The size of the ground state of a potential that changes its power, from energies alone

In the continuum in three dimensions, H = −∇² + V(r) (ħ = 1, mass ½), with V(r) = 0.5r³/(1 + r). Without its wavefunction, bound the ground state's kinetic energy ⟨T⟩, ⟨r²⟩, ⟨1/r⟩, the probability P of r < 1.5, and the polarizability α, defined by the second-order shift −½αF² under a potential Fz. Each gap is relative to the middle of its interval.

Bounds are rounded outwards (lower ones down, upper ones up), and the least transition energy Δ is rounded down. Gaps and other percentages come from the printed numbers.

Validated node counts give 1.7038004 < E < 1.7038005 for the ground state, and put the lowest p level above 2.9301531. So every dipole transition costs at least Δ = 1.22635. The Thomas–Reiche–Kuhn sum Σ(Eₙ − E)|⟨n|z|0⟩|² = 1 then gives ⟨r²⟩ ≤ 3/Δ ≤ 2.4463 and ⟨T⟩ ≥ 3Δ/4 ≥ 0.91976 (Bertlmann–Martin).

For any f, the ground-state energy E(δ) of H + δf is concave in δ, with slope ⟨f⟩ at 0. So ⟨f⟩ lies between (E(δ) − E)/δ and (E − E(−δ))/δ, which need only lower bounds on E(±δ) and the upper bound on E. A numerical wavefunction was used to choose the size of δ, but any δ gives valid bounds.

For f = T, which changes the mass:
δ | E(δ) above | lower | E(−δ) above | upper | gap
0.1 | 1.79377 | 0.899 | 1.60949 | 0.944 | 4.9%
0.02 | 1.7221218 | 0.9160 | 1.6853060 | 0.9248 | 0.96%
0.004 | 1.7074784 | 0.9194 | 1.7001155 | 0.9213 | 0.21%

For f = r²:
δ | E(δ) above | lower | E(−δ) above | upper | gap
0.05 | 1.82248 | 2.37 | 1.57744 | 2.53 | 6.5%
0.01 | 1.728107 | 2.430 | 1.679187 | 2.462 | 1.3%
0.002 | 1.7086859 | 2.4427 | 1.6989027 | 2.4489 | 0.25%

For f = 1/r:
δ | E(δ) above | lower | E(−δ) above | upper | gap
0.1 | 1.79088 | 0.870 | 1.61521 | 0.886 | 1.8%
0.02 | 1.7213351 | 0.8767 | 1.6862057 | 0.8798 | 0.35%
0.004 | 1.7073121 | 0.87790 | 1.7002863 | 0.87855 | 0.074%

For P, f is 1 inside r = 1.5 and 0 outside:
δ | E(δ) above | lower | E(−δ) above | upper | gap
0.2 | 1.81445 | 0.553 | 1.58786 | 0.580 | 4.8%
0.04 | 1.7263595 | 0.5639 | 1.6810298 | 0.5693 | 0.95%
0.008 | 1.7083292 | 0.5660 | 1.6992632 | 0.5672 | 0.21%

From ⟨T⟩ ≤ 0.9213, Heisenberg's inequality gives ⟨r²⟩ ≥ 2.25/⟨T⟩ ≥ 2.4422, and its Coulomb version gives ⟨1/r⟩ ≤ √⟨T⟩ ≤ 0.95985. The first is exact for a Gaussian and the second for an exponential. At the uncertified true values, ⟨T⟩ ≈ 0.92035, ⟨r²⟩ ≈ 2.4458 and ⟨1/r⟩ ≈ 0.87823, these two inequalities miss by 0.044% and 9.2%, while the sum rule misses ⟨r²⟩ by 0.020% and ⟨T⟩ by 0.064%.

Altogether 2.4427 ≤ ⟨r²⟩ ≤ 2.4463. Since α = 2Σ|⟨n|z|0⟩|²/(Eₙ − E), Cauchy–Schwarz with the sum rule gives α ≥ ⟨r²⟩²/4.5 ≥ 1.3259 (Kirkwood), and replacing each denominator by Δ gives α ≤ 2⟨r²⟩/(3Δ) ≤ 1.3299.

The same steps for other parameters, each with its own small δ:
- V = 4r³/(1 + r) has Δ = 3.2177 and 2.413 ≤ ⟨T⟩ ≤ 2.419, so 0.9301 ≤ ⟨r²⟩ ≤ 0.9324, which miss the uncertified 0.93197 by 0.20% and 0.046%. Concavity gives ⟨r²⟩ ≥ 0.9311, so 0.192 ≤ α ≤ 0.194.
- V = 30r³/(1 + r) has Δ = 8.0023 and 6.001 ≤ ⟨T⟩ ≤ 6.02, so 0.3737 ≤ ⟨r²⟩ ≤ 0.3749, which miss the uncertified 0.37466 by 0.26% and 0.064%. Concavity gives ⟨r²⟩ ≥ 0.3742, so 0.0311 ≤ α ≤ 0.0313.